Two-photon Rabi model with a Kerr term: can a converged truncation be trusted?

A doublet (σz = ±1, σ₊ = σ₋† = |↑⟩⟨↓|) couples to an untruncated oscillator a. In units of a's quantum,
H = a†a + 10σz + 0.0001a†²a² + 0.51(a² + a†²)(σ₊ + σ₋).
Among the states that H connects to |0,↓⟩ (no quanta), the lowest level seems to settle when a few are kept. Is that plateau the sector's ground energy?

Bounds are rounded outwards (lower ones down, upper ones up). Gaps and percentages come from the printed numbers, and the percentage for the plateau is rounded up.

a²σ₊ annihilates |0,↓⟩, and a†²σ₊ and a†²σ₋ alternately generate |0,↓⟩, |2,↑⟩, |4,↓⟩, |6,↑⟩, |8,↓⟩, …. In this chain d(n) = ⟨n|H|n⟩ and β(n) = ⟨n−1|H|n⟩², counting sites from 0.
|4j,↓⟩: d(2j) = 4j − 10 + 0.0001(4j)(4j−1) = 0.0016j² + 3.9996j − 10, β(2j) = 0.2601(4j)(4j−1).
|4j+2,↑⟩: d(2j+1) = (4j+2) + 10 + 0.0001(4j+2)(4j+1) = 0.0016j² + 4.0012j + 12.0002, β(2j+1) = 0.2601(4j+2)(4j+1).
Thus d = −10, 12.0002, −5.9988, 16.003, −1.9944, 20.009, 2.0132, 24.0182, … and β = 0, 0.5202, 3.1212, 7.803, 14.5656, 23.409, 34.3332, 47.3382, ….

Cut after sites 1, 2, 3, 4, 6 and 8, the chain gives the upper bounds −10.02361988, −10.02448073, −10.02455272, −10.02455860, −10.02455937 and −10.02455938.

Further along, a flat wave of alternating sign has about this energy:
n | (d(n) + d(n+1))/2 | β(n+1) | β(n+2) | mean d minus both √β
2 | 5.0021 | 7.803 | 14.5656 | −1.61
4 | 9.0073 | 23.409 | 34.3332 | −1.69
10 | 21.0421 | 120.1662 | 143.5752 | −1.90
20 | 41.1641 | 447.8922 | 492.1092 | −2.18
40 | 81.6481 | 1727.5842 | 1813.4172 | −2.50
100 | 205.0201 | 10560.5802 | 10771.2612 | −1.53
200 | 417.0401 | 41928.6402 | 42347.4012 | 6.49
400 | 865.0801 | 167088.7602 | 167923.6812 | 46.5

For any weight q > 0, a link can lower the energy by at most qψ(n)² + (β/q)ψ(n−1)², by a completed square. So H ≥ diag R, with R(n) = d(n) − q(n) − β(n+1)/q(n+1) and q(0) = 0. The weights q(2j) = 0.5(4j) and q(2j+1) = 0.51(4j+2) give
R(2j) = 0.0016j² + 3.9996j − 10 − 0.5(4j) − 0.51(4j+1) = 0.0016j² − 0.0404j − 10.51,
R(2j+1) = 0.0016j² + 4.0012j + 12.0002 − 0.51(4j+2) − 0.5202(4j+3) = 0.0016j² − 0.1196j + 9.4196.
So the lowest energy is E ≥ R(26) = −10.7648.

Now keep up to 69 sites exact. Positive Schur pivots on those sites prove each lower bound. With S = d(0) − E ≈ 0.0246:
last site kept | lower (pivots) | upper (chain cut there) | gap/S | time
8 | −10.77 (tail) | −10.02 | 30 | 5 ms
16 | −10.77 (tail) | −10.02 | 30 | 6 ms
27 | −10.77 (tail) | −10.02 | 30 | 7 ms
40 | −10.66 (tail) | −10.02 | 26 | 7 ms
53 | −10.44 (tail) | −10.02 | 17 | 9 ms
68 | −10.0245593864 | −10.0245593863 | 4.1e-9 | 10 ms
(tail): set by the least R further out.

So the plateau is the lowest level, to within 0.00003% of S. The last trial state peaks on site 0, |0,↓⟩, with ⟨a†a⟩ ≈ 0.00340 and ⟨σz⟩ ≈ −0.998 (uncertified). The first bound is short by 3009% of S.